Lower bounds from smaller clusters, for charges (+2, −1, −2, +1) of masses (∞, 10, 5, 1) in a plane

Four point charges move in a continuous plane, with H = Σ pᵢ²/2mᵢ + Σᵢ<ⱼ qᵢqⱼ/rᵢⱼ and ħ = 1. Particles 1 to 4 have charges +2, −1, −2, +1 and masses ∞, 10, 5, 1. E is the bottom of the spectrum. Labels such as 12 name groups of particles. Bound E by splitting H.

Bounds are rounded outwards (lower ones down, upper ones up). Gaps, and percentages of them, come from the printed numbers.

If H is split into pieces, E is at least the sum of their ground energies. An attraction −g/r with kinetic energy νk²/2, where the momentum k is conjugate to the separation, has the ground energy −2g²/ν. An isolated pair has ν = 1/mᵢ + 1/mⱼ:
attracting pairs | g | ν | energy alone
12 | 2 | 0.1 | −80
13 | 4 | 0.2 | −160
24 | 1 | 1.1 | −20/11
34 | 2 | 1.2 | −20/3

Drop the repulsions (14, 23) and divide each particle's kinetic energy equally among its attractions. Rounded down, the pairs get ν₁₂ = 0.05; ν₁₃ = 0.1; ν₂₄ = 0.55; ν₃₄ = 0.6, so E ≥ −2[4/0.05 + 16/0.1 + 1/0.55 + 4/0.6] ≥ −496.97. Better, particle 2 gives all to 12; 3 gives all to 13; 4 gives 0.33 to 24 and 0.67 to 34. Then ν₁₂ = 0.1; ν₁₃ = 0.2; ν₂₄ = 0.33; ν₃₄ = 0.67, and E ≥ −2[4/0.1 + 16/0.2 + 1/0.33 + 4/0.67] ≥ −258.01. Letting each k mix in the other particles' momenta was found to gain under 2%.

A triple can also keep part of a repulsion. Each takes a positive part of the kinetic form, which fixes its three ν (rounded here, with their shares of the isolated values; the rest of each is spent in triples that lack that pair). Its energy is at least inf (hφ)/φ for its Hamiltonian h and any φ > 0 (Barta). Here log φ is a polynomial of 255 terms in compactified distances, and Bernstein expansions verify the infimum. With optimized shares:
123: potential −1.94/r₁₂ − 3.56/r₁₃ + 2/r₂₃, with ν₁₂ = 0.09565 (96%), ν₁₃ = 0.17666 (88%), ν₂₃ = 0.26884 (90%). Its pair 13 alone would have −143.5, and the triple is above −148.436.
124: potential −0.06/r₁₂ − 1/r₂₄ + 0.34/r₁₄, with ν₁₂ = 0.004235 (4.2%), ν₂₄ = 0.649767 (59%), ν₁₄ = 0.625088 (63%). Its pair 24 alone would have −3.078, and the triple is above −3.418.
134: potential −0.44/r₁₃ − 2/r₃₄ + 1.66/r₁₄, with ν₁₃ = 0.02334 (12%), ν₃₄ = 0.46044 (38%), ν₁₄ = 0.36791 (37%). Its pair 34 alone would have −17.37, and the triple is above −17.871.
No attraction goes to 234. So E ≥ −148.436 − 3.418 − 17.871 ≥ −169.73.

From above, 200 correlated Gaussians give E ≤ −167.07, in ball arithmetic. Relative to that energy:
pieces | E ≥ | gap | seconds
pairs, equal shares | −496.97 | 197% | –
pairs, tuned shares | −258.01 | 54% | –
triples | −169.73 | 1.6% | 71
Thus −169.73 ≤ E ≤ −167.07, from the row for triples. Triples close 97% of the gap that pairs leave.

The rest is uncertified. The triples' own trial energies add up to −167.63, so up to about 79% of their gap comes from bounding them, and the rest from the splitting. With the repulsions dropped, the best triples would give about −256. In the Gaussian state the repulsion is 7.50 (14) and 51.0 (23), or 64% of the pairs' gap of 90.94. Each triple's mean in that state exceeds its bound. The last column is the loss, relative to |E|, of the best splitting without that triple and its copies.
triple | mean | excess, over all copies | loss without it
123 | −147.339 | 1.097 | 44%
124 | −2.801 | 0.617 | under 0.5%
134 | −16.930 | 0.941 | 5.0%

The relaxations' optimal ⟨1/r⟩, beside the Gaussian state's:
pairs | coupling | triples' optimum | Gaussians
12 | −2 | 43 | 43.9
13 | −4 | 73 | 73.4
14 | +2 | 3.7 | 3.75
23 | +2 | 25 | 25.5
24 | −1 | 4.7 | 3.81
34 | −2 | 4.2 | 3.80